Bound states of a waveguide junction with three leads

· · · · · A · B ·
· ↑ · · C D E F G
· H I J K L · · ↓
· M · · N · · · ·
← O · · · · · · ·

The lettered columns are 2, 1, 1, 2, 3, 2, 1 and 3 wide, and the rows, from the top, 1, 3, 2, 3 and 1 high. Each arrow continues its row or column to infinity. With hard walls, bound the eigenvalues λₙ of −∇² below the continuum.

Bounds are rounded outwards (lower ones down, upper ones up). Gaps and binding energies come from the printed numbers.

The leads are 1, 2 and 3 wide, so the continuum's edge is π²/9 = 1.096623. Hersch's method gives each shared border its own number p, and adds p∫ψ² over that border to the energy on one side and −p∫ψ² on the other, which changes nothing in total. Each piece then separates into intervals with these Robin coefficients at their ends (∞ at walls), and λ₁ is at least the lowest piece's level. The table gives each interval's two coefficients and its ground state, with rounded constants and coordinates measured within the piece, and adds up the exact levels, each rounded down.

piece | x ends: ground state | y ends: ground state | level ≥
A | (∞, ∞): sin(πx/3) | (−1.17, ∞): sinh(0.726(1−y)) | 1.096 − 0.528 = 0.568
B | (∞, ∞): sin(πx) | (−3.06, ∞): sinh(3.05(1−y)) | 9.869 − 9.280 = 0.589
C | (∞, −0.32): sin(0.501x) | (0.06, ∞): sin(0.559(3−y)) | 0.251 + 0.312 = 0.563
D | (0.32, 0.71): cos(0.505x − 0.56) | (0.33, 1.17): sin(0.555(3−y) + 0.44) | 0.255 + 0.307 = 0.562
E | (−0.71, 0.5): cosh(0.725(2−x) + 0.85) | (∞, ∞): sin(πy/3) | −0.525 + 1.096 = 0.571
F | (−0.5, 0.37): cosh(0.574(1−x) + 0.77) | (∞, 3.06): sin(0.947y) | −0.329 + 0.897 = 0.568
G | (−0.37, ∞): sinh(0.194(3−x)) | (0.73, ∞): sin(0.775(3−y)) | −0.038 + 0.601 = 0.563
H | (∞, −0.71): sinh(0.585x) | (1.37, 1.38): cos(0.961y − 0.96) | −0.343 + 0.923 = 0.580
I | (0.71, −1.32): cosh(1.37x + 0.57) | (∞, ∞): sin(πy/2) | −1.891 + 2.467 = 0.576
J | (1.32, −1.37): cosh(1.37x + 2.0) | (∞, ∞): sin(πy/2) | −1.887 + 2.467 = 0.580
K | (1.37, −0.09): sin(0.519x + 0.36) | (1.38, −0.06): sin(0.543y + 0.37) | 0.268 + 0.294 = 0.562
L | (0.09, ∞): sin(0.575(3−x)) | (∞, −0.33): sin(0.488y) | 0.330 + 0.238 = 0.568
M | (∞, ∞): sin(πx/2) | (1.39, −1.37): sinh(1.37y + 2.5) | 2.467 − 1.877 = 0.590
N | (∞, ∞): sin(πx/2) | (∞, −1.38): sinh(1.38y) | 2.467 − 1.903 = 0.564
O | (3.05, ∞): sin(1.36(2−x)) | (∞, −1.39): sinh(1.12y) | 1.852 − 1.266 = 0.586

The lead at O, with p = −3.05, has π² − 3.05² ≥ 0.567, the lead at H, with p = −1.38, has π²/4 − 1.38² ≥ 0.563 and the lead at G, with p = −0.73, has π²/9 − 0.73² ≥ 0.563. So λ₁ ≥ 0.562.

Cutting off a lead 1.5 widths down with a Robin wall of coefficient κ leaves a tail that costs at least its threshold minus κ². So λₙ is at least the smaller of that and the cut region's n-th level, which finite elements bound by Lehmann–Goerisch. The same functions, with tails that decay at the rate κ, give upper bounds. Binding is the edge minus the upper bound.

n | widest lead's κ | lower | upper | binding/edge | gap/binding
1 | 0.6902 | 0.620062 | 0.620070 | 43.5% | 0.0017%
2 | 0.2922 | 1.01114 | 1.01117 | 7.79% | 0.035%

Neumann cuts at the arrows' tails (Robin ones in narrower leads) leave level 3 at or above 1.233, so exactly two levels lie below the edge. The maps give the trial probabilities in percent (uncertified), with the sign of ψ, or ± where both signs matter.

n = 1, with under 1% in the leads:
 ·  ·  ·  ·  1  · <1  ·
 ·  ·  · 15 57  4 <1 <1
<1 <1 <1  8 15  ·  ·  ·
<1  ·  · <1  ·  ·  ·  ·
<1  ·  ·  ·  ·  ·  ·  ·

n = 2, with 26% in the leads:
  ·   ·   ·   ·  <1   ·  <1   ·
  ·   ·   ·  −1  ±2 +10 +13 +46
 <1  <1  <1  −1  −1   ·   ·   ·
 <1   ·   ·  <1   ·   ·   ·   ·
 <1   ·   ·   ·   ·   ·   ·   ·